Free energy of the spin-½ XY model on the square lattice with two types of bond at T = 3

The infinite square lattice has sites A and B in each cell (x,y). With a bare letter meaning cell 0, the bonds of type 1 are the translates of A–A(0,1), A–B and A–B(−1,0); those of type 2 are the translates of B–B(0,1). Each site has Pauli matrices X, Y, Z, and H is the sum of XᵢXⱼ + YᵢYⱼ over bonds of type 1 and −(1/2) XᵢXⱼ − (1/2) YᵢYⱼ over bonds of type 2. Bound f = −T ln tr e^(−H/T) per site.

Bounds are rounded outwards (lower ones down, upper ones up). Gaps and their scale Δ come from the printed numbers, and Δ is rounded up.

Cover the lattice with copies of a tile of N sites. The product of their Gibbs states gives Nf ≤ −T ln tr e^(−H_tile/T) + ⟨cut bonds⟩ (Gibbs–Bogoliubov). For a lower bound, put bonds related by H's symmetries in one class, and divide each coupling in the tile by the share of its class that the tiles keep. H is then the mean of that tiling's symmetric images, and as f is concave in H, Nf is at least the scaled tile's free energy.

The tile 1 = A, 2 = B has these levels, with Sᶻ = ΣZᵢ/2.
Sᶻ = 0: on ↑↓, ↓↑, [0, 2; 2, 0] gives −2, 2
Sᶻ = ±1: 0
The trace is e^(2/3) + 2 + e^(−2/3) ≈ 4.4612, and the cut bonds average zero, so f ≤ −2.2431. It lacks a class of bond, and so gives no lower bound.

The tile 1 = A(0,−1), 2 = B(0,−1), 3 = A, 4 = B, repeated by (1,0) and (0,2), has these levels.
Sᶻ = 0: on ↑↑↓↓, ↑↓↑↓, ↑↓↓↑, ↓↑↑↓, ↓↑↓↑, ↓↓↑↑, [0, 0, −1, 2, 0, 0; 0, 0, 2, 2, 0, 0; −1, 2, 0, 0, 2, 2; 2, 2, 0, 0, 2, −1; 0, 0, 2, 2, 0, 0; 0, 0, 2, −1, 0, 0] gives −√17, −3, 0 (×2), 3, √17
Sᶻ = ±1: on ↑↑↑↓, ↑↑↓↑, ↑↓↑↑, ↓↑↑↑, [0, 2, −1, 0; 2, 0, 0, 2; −1, 0, 0, 2; 0, 2, 2, 0] gives −3, −2, 2, 3
Sᶻ = ±2: 0
The trace is e^(1.374) + 3e^(1) + 2e^(2/3) + 4 + 2e^(−2/3) + 3e^(−1) + e^(−1.37) ≈ 22.386, so f ≤ −2.3313. Scaling 1–2, 1–3, 2–4, 3–4 by 2 makes the trace e^(2.74874) + 3e^(2) + 2e^(4/3) + 4 + 2e^(−4/3) + 3e^(−2) + e^(−2.749) ≈ 50.375, so f ≥ −2.9397.

These are the bounds from the tiles found to keep the most squared coupling, with times that leave out that search.
N | bonds kept | f ≥ | f ≤ | time
2 | 1 of 4 | – | −2.2431 | <0.01 s
4 | 4 of 8 | −2.9397 | −2.3313 | 0.01 s
6 | 7 of 12 | −2.8794 | −2.3597 | 0.02 s
8 | 10 of 16 | −2.7829 | −2.4028 | 0.03 s
10 | 13 of 20 | −2.7583 | −2.4053 | 0.2 s
12 | 17 of 24 | −2.7097 | −2.4297 | 2 s

Now order the sites by y, then x, then letter. Give each a shield, a few earlier sites, and let h be its bonds to earlier sites. By strong subadditivity, f is at least the mean over sites of ⟨h⟩ − T[S(site and shield) − S(shield)]. Each term alone is at least −T ln λmax(R), where R is e^(−h/T) traced over the site.
A has the earlier neighbours B(−1,0), A(0,−1), and R has eigenvalues 2.000, 2.478 (×2), 2.957. Its shield then grows by B(0,−1), A(1,−1), A(−1,0), B(1,−1).
B has the earlier neighbours A, B(0,−1), and R has eigenvalues 2.058, 2.291 (×2), 2.524. Its shield then grows by A(1,−1), B(1,−1), A(2,−1), B(−1,0).
So −(3/2) ln(2.957 × 2.524) gives f ≥ −3.02. The Markov entropy decomposition instead minimizes that mean over density matrices that agree wherever their images under H's symmetries overlap, with shields grown to k sites. Its gap to the best tiling's f ≤ −2.4297 is given relative to Δ = 0.487, the most that the best lower bound lets f lie below −T ln 2.
k | unknown averages | f ≥ | gap/Δ | time
2 | 8 | −2.6057 | 36% | 0.06 s
3 | 30 | −2.5850 | 32% | 0.09 s
4 | 113 | −2.5750 | 30% | 0.2 s
5 | 371 | −2.5693 | 29% | 0.8 s
6 | 1600 | −2.5655 | 28% | 24 s

These are some uncertified averages in the density matrices that attain those bounds, with a dash where none of them holds the sites.
average | k = 2 | k = 3 | k = 6
⟨XX⟩ on A, A(0,1) | −0.345 | −0.302 | −0.285
⟨XX⟩ on A, B | −0.310 | −0.297 | −0.274
⟨XX⟩ on B, B(0,1) | 0.053 | 0.100 | 0.108
⟨XX⟩ on A, B(0,−1) | 0.230 | 0.090 | 0.048
⟨XX⟩ on B(−1,0), B(0,−1) | – | −0.036 | −0.010
⟨XX⟩ on A, A(1,−1) | – | −0.313 | −0.045

With translations as the only lattice symmetry, k = 4 gives −2.5770. For comparison, the high-temperature series −T ln 2 − (13/8)T⁻¹ + (499/192)T⁻³ is no bound. It is set beside the bounds on f here.
T | k = 4 ≥ | tiles ≤ | series
12 | −8.453 | −8.414 | −8.452
6 | −4.423 | −4.347 | −4.418
3 | −2.575 | −2.429 | −2.525
3/2 | −1.880 | −1.618 | −1.353
3/4 | −1.723 | −1.335 | 3.474